Replacing an exponential by a rational function for an exponential well in two dimensions

(a) A particle in two dimensions has H = −∇² + V with V = −1/r − 12e^(−r) (ħ²/2m = 1). E₀ is its lowest energy. Enclose E₀ using only rational arithmetic for the lower bound.
(b) As in (a), with V = −1/r − 40e^(−r).
(c) As in (a), with V = −1/r − 80e^(−r).

Bounds are rounded outwards (lower ones down, upper ones up). Gaps and percentages come from the rounded numbers as printed.

(a) The ground state has no node, so work among radial states. Here ∇²ψ = ψ″ + ψ′/r, with weight r.

For real W(r), integrating ‖ψ′ + Wψ‖² by parts gives H = A†A + U, with A = d/dr + W and U = V + div W − W², where div W = W′ + W/r (it is enough to treat ψ that vanish near r = 0). As A†A ≥ 0, E₀ ≥ inf U, and a number lies under U if the difference can be written with no negative term. Cutting the series of e^r makes the well deeper, so V may be replaced by a rational function under it.

With V ≥ −1/r − 12/(1 + r) and W = (23r + 9)/(8(r + 1)),
  div W − W² = −(529r³ + 230r² − 287r − 72)/(64r(r + 1)²)
  r(r + 1)²(U + 565/64) = 9r³/16 + 17r²/16 − 11r/16 + 1/8 = (r − 1/3)²(9r/16 + 9/8) + 5r²/16 ≥ 0
so E₀ ≥ −565/64 > −8.83.

With V ≥ −1/r − 12/(1 + r + r²/2) and W = 2(4r + 1)/(r² + 2r + 2),
  div W − W² = −2(32r³ + 9r² − 14r − 2)/(r(r² + 2r + 2)²)
  (r² + 2r + 2)²(U + 251/30) = 251r⁴/30 + 487r³/15 − 376r²/15 − 106r/15 + 82/15 = (r − 1/2)²(251r²/30 + 245r/6 + 577/952) + (7776/595)(r − 551/864)² ≥ 0
so E₀ ≥ −251/30 > −8.37.

Upper bound. With the true V, ψ = e^(−ar) has ⟨H⟩ = a² − 2a − 12(2a/(2a + 1))², least near a = 1.85. For a = 2, E₀ ≤ 4 − 4 − 12(4/5)² = −192/25 = −7.68.

So −8.37 ≤ E₀ ≤ −7.68, a gap of 20% of the kinetic energy (3.39). Numerically (uncertified) E₀ ≈ −7.860. On the same scale the lower bounds −8.83 and −8.37 miss it by 29% and 15%, and the upper by 5.3%.

(b) With V ≥ −1/r − 40/(1 + r) and W = 4(4r + 1)/(3(r + 1)),
  div W − W² = −4(2r − 1)(32r² + 26r + 3)/(9r(r + 1)²)
  r(r + 1)²(U + 237/8) = 85r³/72 + 337r²/36 − 251r/72 + 1/3 = (r − 1/5)²(85r/72 + 47/6) + 2(r − 1/10)² ≥ 0
so E₀ ≥ −237/8 > −29.63.

With V ≥ −1/r − 40/(1 + r + r²/2) and W = 2(23r + 3)/(3(r² + 2r + 2)),
  div W − W² = −2(1058r³ + 147r² − 258r − 18)/(9r(r² + 2r + 2)²)
  (r² + 2r + 2)²(U + 83/3) = 83r⁴/3 + 329r³/3 − 880r²/9 + 62r/3 = r(r − 1/2)²(83r/3 + 28/3) + 128r(r − 3/8)² + 23r²/36 + r/3 ≥ 0
so E₀ ≥ −83/3 > −27.67.

Upper bound. With the true V, ψ = e^(−ar) has ⟨H⟩ = a² − 2a − 40(2a/(2a + 1))², least near a = 2.67. For a = 5/2, E₀ ≤ 25/4 − 5 − 40(5/6)² = −955/36 < −26.52.

So −27.67 ≤ E₀ ≤ −26.52, a gap of 17% of the kinetic energy (6.93). Numerically (uncertified) E₀ ≈ −27.187. On the same scale the lower bounds −29.63 and −27.67 miss it by 35% and 7.0%, and the upper by 9.6%.

(c) With V ≥ −1/r − 80/(1 + r) and W = (23r + 5)/(3(r + 1)),
  div W − W² = −(529r³ + 161r² − 113r − 15)/(9r(r + 1)²)
  r(r + 1)²(U + 553/9) = 8r³/3 + 24r² − 8r + 2/3 = 24(r − 1/6)² + 8r³/3 ≥ 0
so E₀ ≥ −553/9 > −61.5.

With V ≥ −1/r − 80/(1 + r + r²/2) and W = (15r + 4)/(2(r + 1)),
  div W − W² = −(225r³ + 90r² − 44r − 8)/(4r(r + 1)²)
  r(r + 1)²(r² + 2r + 2)(U + 61) = 19r⁵/4 + 108r⁴ + 233r³/2 + 18r² − 18r + 2 = (r − 1/5)²(19r³/4 + 1099r²/10 + 16027r/100 + 1714/125) + 64(r − 3/20)² + 137r/500 + 36/3125 ≥ 0
so E₀ ≥ −61.

Upper bound. With the true V, ψ = e^(−ar) has ⟨H⟩ = a² − 2a − 80(2a/(2a + 1))², least near a = 3.35. For a = 3, E₀ ≤ 9 − 6 − 80(6/7)² = −2733/49 < −55.7.

So −61.0 ≤ E₀ ≤ −55.7, a gap of 49% of the kinetic energy (10.8). Numerically (uncertified) E₀ ≈ −57.26. On the same scale the lower bounds −61.5 and −61.0 miss it by 39% and 35%, and the upper by 14%.